Ising model on the hyperkagome lattice, with J₁, J₂, W₁, W₂ and h

The infinite hyperkagome lattice has sites (1,−1,−1), (2,0,−1), (−1,1,−1), (1,0,0), (0,1,0), (−1,2,0), (−1,−1,1), (0,0,1), (2,2,1), (0,−1,2), (2,1,2), (1,2,2), repeated with periods (4,0,0), (0,4,0) and (0,0,4), with metric R² = x² + y² + z². Each site has a spin σ = ±1, and H = Σ J σᵢσⱼ + Σ W σᵢσⱼσₖ − Σ h σᵢ, counting each pair once, with couplings labelled by symmetry class. W₁ acts on every image of the equilateral triangle (1,0,0), (0,1,0), (0,0,1) (2/3 per site). W₂ acts on every image of the triangle (2,0,−1), (1,0,0), (0,1,0) (2 per site).

class | R² | example | pairs per site
1 | 2 | (1,0,0) to (0,1,0) | 2
2 | 6 | (2,0,−1) to (0,1,0) | 2

Bound the ground-state energy per site, E₀, for (J₁, J₂, W₁, W₂, h) = (3, 1, −1, 1, 1), (5, −2, −2, 1, 3) and (3, 2, −2, 1, 1).

With spatial averages M = ⟨σ⟩, C = ⟨σᵢσⱼ⟩ and T = ⟨σᵢσⱼσₖ⟩, the energy per site is E = 2J₁C₁ + 2J₂C₂ + (2/3)W₁T₁ + 2W₂T₂ − hM. An inequality that holds in every state of a small cluster can be averaged over all the cluster's symmetry images. That makes it a linear constraint on these moments in any configuration, periodic or not. Below, a, b, c, … are the values on a cluster's sites, in order, and brackets give the classes of their pairs. Each step adds a constraint that the last optimum violates, and minimizes E again. The steps were picked from a wider search, with the final certificate known.

For (3, 1, −1, 1, 1), E = −M + 6C₁ + 2C₂ − (2/3)T₁ + 2T₂. Term by term, E ≥ −35/3 at the moments (M, C₁, C₂, T₁, T₂) = (1, −1, −1, 1, −1).
On the pair a (2,0,−1), b (0,1,0) [in class 2], L₁ = ⟨(1−a)(1−b)⟩ = 1 − 2M + C₂ ≥ 0. It was −2 at the last optimum; now linear programming gives E ≥ −32/3 at (0, −1, −1, 1, −1).
On the equilateral triangle a (1,0,0), b (0,1,0), c (0,0,1) [all pairs in class 1], ⟨(a+b+c)²⟩ = 3 + 6C₁ ≥ 1, as the sum is odd, so L₂ = 1 + 3C₁ ≥ 0. It was −2; now E ≥ −20/3 at (0, −1/3, −1, 1, −1).
On (2,0,−1), (1,0,0), (0,1,0) [ab, bc in class 1; ac in 2], (a+b+c)² ≥ 1 gives L₃ = 1 + 2C₁ + C₂ ≥ 0. It was −2/3; now E ≥ −17/3 at (1/3, −1/3, −1/3, 1, −1).
On (1,0,0), (0,1,0), (0,0,1) [all pairs in class 1; abc in T₁], L₄ = ⟨(1−a)(1−b)(1−c)⟩ = 1 − 3M + 3C₁ − T₁ ≥ 0. It was −2; now E ≥ −5 at (−1/3, −1/3, −1/3, 1, −1).
On (2,0,−1), (1,0,0), (0,1,0) [ab, bc in 1; ac in 2; abc in T₂], L₅ = ⟨(1+a)(1+b)(1+c)⟩ = 1 + 3M + 2C₁ + C₂ + T₂ ≥ 0. It was −2; now E ≥ −13/3 at (1/3, −1/3, −1/3, −1, −1).
The certificate is E + 13/3 = (5/7)L₁ + (8/7)L₄ + (9/7)L₅ + (10/21)(1 + T₁) + (5/7)(1 + T₂), in which no term is negative. From above, a search of periodic cells suggests σ = −1 only at (0,−1,−6), (0,3,−6), (2,0,−5), (0,0,−3), (2,2,−3), (−2,1,−2), (2,1,−2), (−2,0,−1), (1,3,−1), (1,0,0), (5,0,0), (4,1,0), (−1,2,0), (7,2,0), (0,5,0), (−5,−1,1), (3,−1,1), (−4,0,1), (0,0,1), (2,2,1), (−5,3,1), (0,−1,2), (−6,1,2), (−3,2,2), (1,2,2), (5,2,2), (0,3,2), (2,5,2), (2,0,3), (−1,1,3), (7,1,3), (5,3,3), (4,1,4), (3,2,4), (0,0,5), (1,2,6), (3,1,7), (1,3,7), (0,1,8), with periods (4,4,−4), (−4,4,4), (8,4,8) (96-site cell). Per cell 128 of 192 and 124 of 192 pairs are antiparallel, and the moments are (3/16, −1/3, −7/24, −9/16, −29/48), so −13/3 ≤ E₀ ≤ −173/48. The gap, (5/7)·(1/3) + (10/21)·(7/16) + (5/7)·(19/48) = 35/48, comes from L₁ = 1/3, 1 + T₁ = 7/16 and 1 + T₂ = 19/48. The search did not close it.
Relative to the ordering energy (a uniformly random configuration’s energy minus this one’s), 173/48, the gap went 224%, 196%, 85%, 57%, 39%, 20%, and dropping one constraint widens it to 57% (L₄) or 39% (L₅). Dropping just L₁ costs nothing. The simpler choice of σ = −1 only at (3,1,−1), (3,−2,0), (0,1,0), (2,2,1), (3,3,1), (1,−2,2), (0,−1,2), (2,0,3), (1,3,3), (1,0,4), with periods (4,0,0), (0,4,4), (0,4,−4) (24-site cell) has moments (1/6, −1/3, −1/3, −1/2, −1/2), so the certificate's nonzero terms are L₁ = 1/3, 1 + T₁ = 1/2 and 1 + T₂ = 1/2, and it lies (5/7)·(1/3) + (10/21)·(1/2) + (5/7)·(1/2) = 5/6 above the lower bound.

For (5, −2, −2, 1, 3), E = −3M + 10C₁ − 4C₂ − (4/3)T₁ + 2T₂. With L₁ to L₅, E ≥ −85/9 at (−1/9, −1/3, 1, 1/3, −1).
On (2,0,−1), (1,0,0), (0,1,0) [ac in class 2; abc in T₂], ⟨(1−a)(1−b)(1+c) + (1+a)(1−b)(1−c)⟩ = 2 − 2M − 2C₂ + 2T₂, so L₆ = 1 − M − C₂ + T₂ ≥ 0. It was −8/9; now E ≥ −25/3 at (−1/3, −1/3, 1, 1, −1/3).
The certificate is E + 25/3 = 3L₂ + (1/3)L₄ + 2L₆ + 2(1 − C₂) + (1 − T₁). Take σ = +1 only where 2x + z ≡ 0, 3 mod 4 (12-site cell). Per cell 16 of 24 and 0 of 24 pairs are antiparallel, which matches the optimum, so E₀ = −25/3.
Relative to the ordering energy, 25/3, the gap went 13%, 0, and dropping one constraint reopens it to 24% (L₂), 16% (L₄) or 13% (L₆). For general couplings the multipliers are (2J₁ + 2W₂ − h)/3 on L₂, (h − 2W₂)/3 on L₄, 2W₂ on L₆, −2J₂ − 2W₂ on (1 − C₂) and (2W₂ − 2W₁ − h)/3 on (1 − T₁). Varying W₂ alone, the proof holds for 0 ≤ W₂ ≤ 3/2.

For (3, 2, −2, 1, 1), E = −M + 6C₁ + 4C₂ − (4/3)T₁ + 2T₂. With L₁ to L₆, E ≥ −115/21 at (1/7, 1/7, −5/7, 1, −1).
On the sites of L₅, L₇ = ⟨(1−a)(1+b)(1−c)⟩ = 1 − M − 2C₁ + C₂ + T₂ ≥ 0. It was −8/7; now E ≥ −16/3 at (0, 0, −1, 1, 0).
The certificate is E + 16/3 = 2L₁ + (5/6)L₄ + (15/8)L₅ + (1/8)L₇ + (1/2)(1 − T₁). Take σ = −1 only at (3,2,0), (3,3,1), (0,3,2), (2,0,3), (3,1,3), (1,3,3), with periods (4,0,0), (0,4,0), (0,0,4) (12-site cell). Per cell 12 of 24 and 24 of 24 pairs are antiparallel, which matches the optimum, so E₀ = −16/3.
Relative to the ordering energy, 16/3, the gap went 2.7%, 0, and dropping one constraint reopens it to 31% (L₄), 26% (L₅) or 2.7% (L₇). Dropping just L₁ costs nothing. For general couplings the multipliers are 2J₂ − 2W₂ on L₁, (2J₁ − 4J₂ + 6W₂ + h)/6 on L₄, (2J₁ + 4J₂ + 2W₂ − h)/8 on L₅, (14W₂ + h − 2J₁ − 4J₂)/8 on L₇ and (4J₂ − 2J₁ − 4W₁ − 6W₂ − h)/6 on (1 − T₁). Varying h alone, the proof holds for 0 ≤ h ≤ 4.

The searches whose results were kept took 1 s.